He⁺ in a spherical cavity with a harmonic potential: hypervirial bounds

In atomic units, H = −½∇² − 2/r + 0.00125r² acts in the 3D continuum region r < 5, with ψ = 0 at r = 5. Use moments of the density to locate E, the second level with ℓ = 3, and its force on the wall at r = R = 5, meaning −∂E/∂R at fixed potential. Levels are counted within that sector.

Bounds, including intermediate ones, are rounded outwards (lower ones down, upper ones up). Gaps come from the printed numbers.

With r = 5x and e = 50E, u = r × (radial function) obeys −u″ + Qu = eu, where Q = 12/x² − 20/x + (25/16)x². Let ∫u² dx = 1 and w = u′(1)². For g(0) = 0, the commutator with g∂ + ∂g gives ⟨Dg⟩ = g(1)w, where Dg = ½g‴ + 2(e − Q)g′ − Q′g. So
  g = x: w = 2e + 20⟨1/x⟩ − (25/4)⟨x²⟩
  g = x²: w = 4e⟨x⟩ − 24⟨1/x⟩ + 60 − (75/8)⟨x³⟩
  g = x³: w = 6e⟨x²⟩ − 45 + 100⟨x⟩ − (25/2)⟨x⁴⟩
  g = x⁴: w = 8e⟨x³⟩ − 60⟨x⟩ + 140⟨x²⟩ − (125/8)⟨x⁵⟩
  g = x⁵: w = 10e⟨x⁴⟩ − 66⟨x²⟩ + 180⟨x³⟩ − (75/4)⟨x⁶⟩
  g = x⁶: w = 12e⟨x⁵⟩ − 60⟨x³⟩ + 220⟨x⁴⟩ − (175/8)⟨x⁷⟩
  g = x⁷: w = 14e⟨x⁶⟩ − 39⟨x⁴⟩ + 260⟨x⁵⟩ − 25⟨x⁸⟩
  g = x⁸: w = 16e⟨x⁷⟩ + 300⟨x⁶⟩ − (225/8)⟨x⁹⟩
If Dg > 0 inside and g(1) ≤ 0, the two sides have opposite signs, so no level has that e. Dg is linear in e, so checking two energies excludes all between. The windows below are placed knowing the levels, from local-energy bounds.

g = 6x − 94x² + 629x³ − 2213x⁴ + 4307x⁵ − 4639x⁶ + 2585x⁷ − 581x⁸ has g(1) = 0 and
  x·Dg = e(12x − 376x² + 3774x³ − 17704x⁴ + 43070x⁵ − 55668x⁶ + 36190x⁷ − 9296x⁸) + 2376 − 33945x + 195680x² − (1188239/2)x³ + (4217925/4)x⁴ − (2258515/2)x⁵ + (5653425/8)x⁶ − (1020225/4)x⁷ + (811825/8)x⁸ − 64625x⁹ + (130725/8)x¹⁰.
At e = 32 that is 2376 − 33561x + 183648x² − (946703/2)x³ + (1951813/4)x⁴ + (497965/2)x⁵ − (8597583/8)x⁶ + (3612095/4)x⁷ − (1567951/8)x⁸ − 64625x⁹ + (130725/8)x¹⁰, which stays above 0.29 on 0 < x < 1, coming closest near x = 0.73.
At e = 42 that is 2376 − 33441x + 179888x² − (871223/2)x³ + (1243653/4)x⁴ + (1359365/2)x⁵ − (13051023/8)x⁶ + (5059695/4)x⁷ − (2311631/8)x⁸ − 64625x⁹ + (130725/8)x¹⁰, which stays above 0.7 on 0 < x < 1, coming closest near x = 0.48.
This excludes 32 ≤ e ≤ 42.

g = 9x − 128x² + 767x³ − 2307x⁴ + 3162x⁵ − 5880x⁷ + 7777x⁸ − 4309x⁹ + 909x¹⁰ has g(1) = 0 and
  x·Dg = e(18x − 512x² + 4602x³ − 18456x⁴ + 31620x⁵ − 82320x⁷ + 124432x⁸ − 77562x⁹ + 18180x¹⁰) + 3252 − 42195x + 215120x² − (2126913/4)x³ + 570360x⁴ + (439465/2)x⁵ − (11942025/8)x⁶ + (4030545/2)x⁷ − 1334164x⁸ + 492420x⁹ − (1749825/8)x¹⁰ + (538625/4)x¹¹ − (249975/8)x¹².
At e = 47 that is 3252 − 41349x + 191056x² − (1261737/4)x³ − 297072x⁴ + (3411745/2)x⁵ − (11942025/8)x⁶ − (3707535/2)x⁷ + 4514140x⁸ − 3152994x⁹ + (5085855/8)x¹⁰ + (538625/4)x¹¹ − (249975/8)x¹², which stays above 1 on 0 < x < 1, coming closest near x = 0.50.
At e = 51 that is 3252 − 41277x + 189008x² − (1188105/4)x³ − 370896x⁴ + (3664705/2)x⁵ − (11942025/8)x⁶ − (4366095/2)x⁷ + 5011868x⁸ − 3463242x⁹ + (5667615/8)x¹⁰ + (538625/4)x¹¹ − (249975/8)x¹², which stays above 0.82 on 0 < x < 1, coming closest near x = 0.48.
This excludes 47 ≤ e ≤ 51.

Local-energy bounds show that the second level is the only one between e = 51 and 108, with the next Δ ≈ 74.2 higher. For each degree of g, linear programs extend chains of excluded windows inwards from those two values until the steps become small, each aimed part of the way to the known level and checked exactly. On what is left, any g with g(1) = 1 puts w between the extremes of Dg.
degree | new windows | e ≥ | e ≤ | gap/Δ | w ≥ | w ≤ | seconds
4 | 0 | 51 | 108 | 0.77 | – | – | 0.05
6 | 0 | 51 | 108 | 0.77 | – | – | 0.07
8 | 0 | 51 | 108 | 0.77 | – | – | 0.1
10 | 4 | 61 | 108 | 0.63 | – | – | 0.2
12 | 17 | 69.1 | 77.3 | 0.11 | 174 | 192 | 0.7
14 | 13 | 70.63 | 71.55 | 0.012 | 177.6 | 179.6 | 0.8
16 | 13 | 71.092 | 71.183 | 0.0012 | 178.60 | 178.79 | 1
The best of these give 1.4218 ≤ E ≤ 1.4237, and the force w/(2R³) = w/250 lies between 0.71440 and 0.71516.

The eigenfunction has e ≈ 71.1, ⟨1/x⟩ ≈ 1.944, ⟨x⟩ ≈ 0.5904 and ⟨x²⟩ ≈ 0.3922 (uncertified), so the first relation reads w ≈ 142.2 + 38.9 − 2.5 ≈ 179.